¹⁰⁸Xe in the g9/2–d5/2 shell model with a Gaussian force

¹⁰⁸Xe is modelled as 14 protons and 14 neutrons outside an inert ⁸⁰Zr core, in the finite basis of the orbits 0g9/2 and 1d5/2 at ε = 0 and 3 MeV. They interact only through the force v exp(−r₁₂²/(0.6 b)²), for oscillator orbitals of length b, with v = −72, −48, 0 and 0 MeV in triplet-even, singlet-even, triplet-odd and singlet-odd states. Bound the ground-state energy E, the lowest of 1,154 levels.

After allowing for any numerical error, bounds are rounded outwards (lower ones down, upper ones up). Gaps come from the printed numbers.

Diagonal elements of the interaction V, in MeV:
g9/2–g9/2, J = 0…9: −1.23, −1.00, −0.38, −0.52, −0.20, −0.43, −0.13, −0.52, −0.09, −1.19
g9/2–d5/2, J = 2…7: −0.56, −0.50, −0.14, −0.53, −0.07, −1.13 (T = 0) and −0.54, −0.05, −0.21, −0.01, −0.12, 0 (T = 1)
d5/2–d5/2, J = 0…5: −0.91, −0.76, −0.26, −0.52, −0.13, −0.96
Between J = 0 pairs in g9/2, d5/2, V ≈ [−1.23, −0.48; −0.48, −0.91].

Average over all determinants of protons (g9/2)¹⁰ (d5/2)⁴, neutrons (g9/2)¹⁰ (d5/2)⁴. Pair counts times means of the unrounded V, isospin 0 then 1, are 55·(−0.7600) + 135·(−0.1793) for g9/2–g9/2, 40·(−0.5212) + 120·(−0.1100) for g9/2–d5/2 and (28/3)·(−0.7859) + (56/3)·(−0.2229) for d5/2–d5/2. With Σε = 24, this centroid gives E ≤ −87.54.

H is the sum over 378 pairs of V + (ε₁ + ε₂)/27, whose lowest eigenvalues, with their (J, T), are at least −1.514 (0, 1), −1.235 (7, 0), −1.225 (1, 0) and −1.189 (9, 0). So E ≥ 378·(−1.514) ≥ −572.30.

Minimizing ⟨H⟩ over two-body density matrices that obey necessary conditions gives a lower bound. Coupled to good angular momentum, the matrix has 44 entries. D, Q and G require ⟨O†O⟩ ≥ 0 for O = aa, a†a† and a†a, and T1 and T2 require ⟨O†O + OO†⟩ ≥ 0 for a†a†a† and a†a†a, in blocks labelled by the rank and isospin of O. Where a row's optimum clearly violates a block not yet imposed, one is named.
conditions | blocks, largest size | E ≥ | gap | violated eigenvalue | time
D | 16, 3 | −572.225 | 21490% | G(1, 0): −27 | 10 ms
DQ | 32, 3 | −90.993 | 54% | G(1, 0): −0.63 | 30 ms
DG | 36, 4 | −91.275 | 66% | Q(3, 0): −0.062 | 30 ms
DQG | 52, 4 | −90.059 | 12% | T2(1/2, 1/2): −0.066 | 50 ms
+T1 | 76, 16 | −90.059 | 12% | T2(1/2, 1/2): −0.066 | 0.1 s
+T2 | 103, 50 | −89.841 | 2.5% | – | 0.7 s
From above, Hartree–Fock (0.1 s) gives −88.922 and diagonalization (1,154 states, 0.4 s) gives −89.785. So −89.841 ≤ E ≤ −89.785 MeV, with the lower bound from the +T2 row, whose own certificate isn't printed. Gaps to that upper bound are shares of 2.245 MeV, the trial state's gain below the centroid.

In the trial state, the DQG certificate's squares make up its gap of 0.274 MeV (G 52%, Q 48%). Of its 20 G blocks, these matter most. Listed, from unrounded values, are the lowest eigenvalue at the DQ optimum, the MeV lost if the block is dropped, its squares' value in the trial state, and the main transitions in its leading square.
block | eigenvalue | loss | value | transitions
(0, 1) | 0.02 | 0.48 | <0.001 | 71% g9/2→g9/2, 29% d5/2→d5/2
(3, 0) | −0.63 | 0.20 | 0.05 | 71% d5/2→g9/2, 26% d5/2→d5/2
(5, 0) | −0.63 | 0.096 | 0.04 | 62% d5/2→g9/2, 33% d5/2→d5/2, 5% g9/2→g9/2
(4, 0) | −0.06 | 0.025 | 0.03 | 98% d5/2→g9/2
(2, 0) | −0.06 | 0.0061 | 0.01 | 96% d5/2→g9/2

The orbits' occupations (uncertified), and the number of pairs in the fullest J = 0 isotriplet, with I the total spin:
optimum | g9/2 | d5/2 | pairs | ⟨I²⟩
DQ | 19.80 | 8.20 | 7.23 | −76.4
DQG | 19.95 | 8.05 | 3.38 | 2.2
+T1 | 19.95 | 8.05 | 3.38 | 2.2
+T2 | 19.95 | 8.05 | 3.24 | 0.1
Hartree–Fock | 20.00 | 8.00 | 3.00 | 10.1
diagonalization | 19.96 | 8.04 | 3.25 | 0.0

With ⟨H⟩ ≤ −89.78 added, the last rung proves that the lowest state has, on average, 19.87 to 20.00 nucleons in g9/2 and 8.00 to 8.13 in d5/2.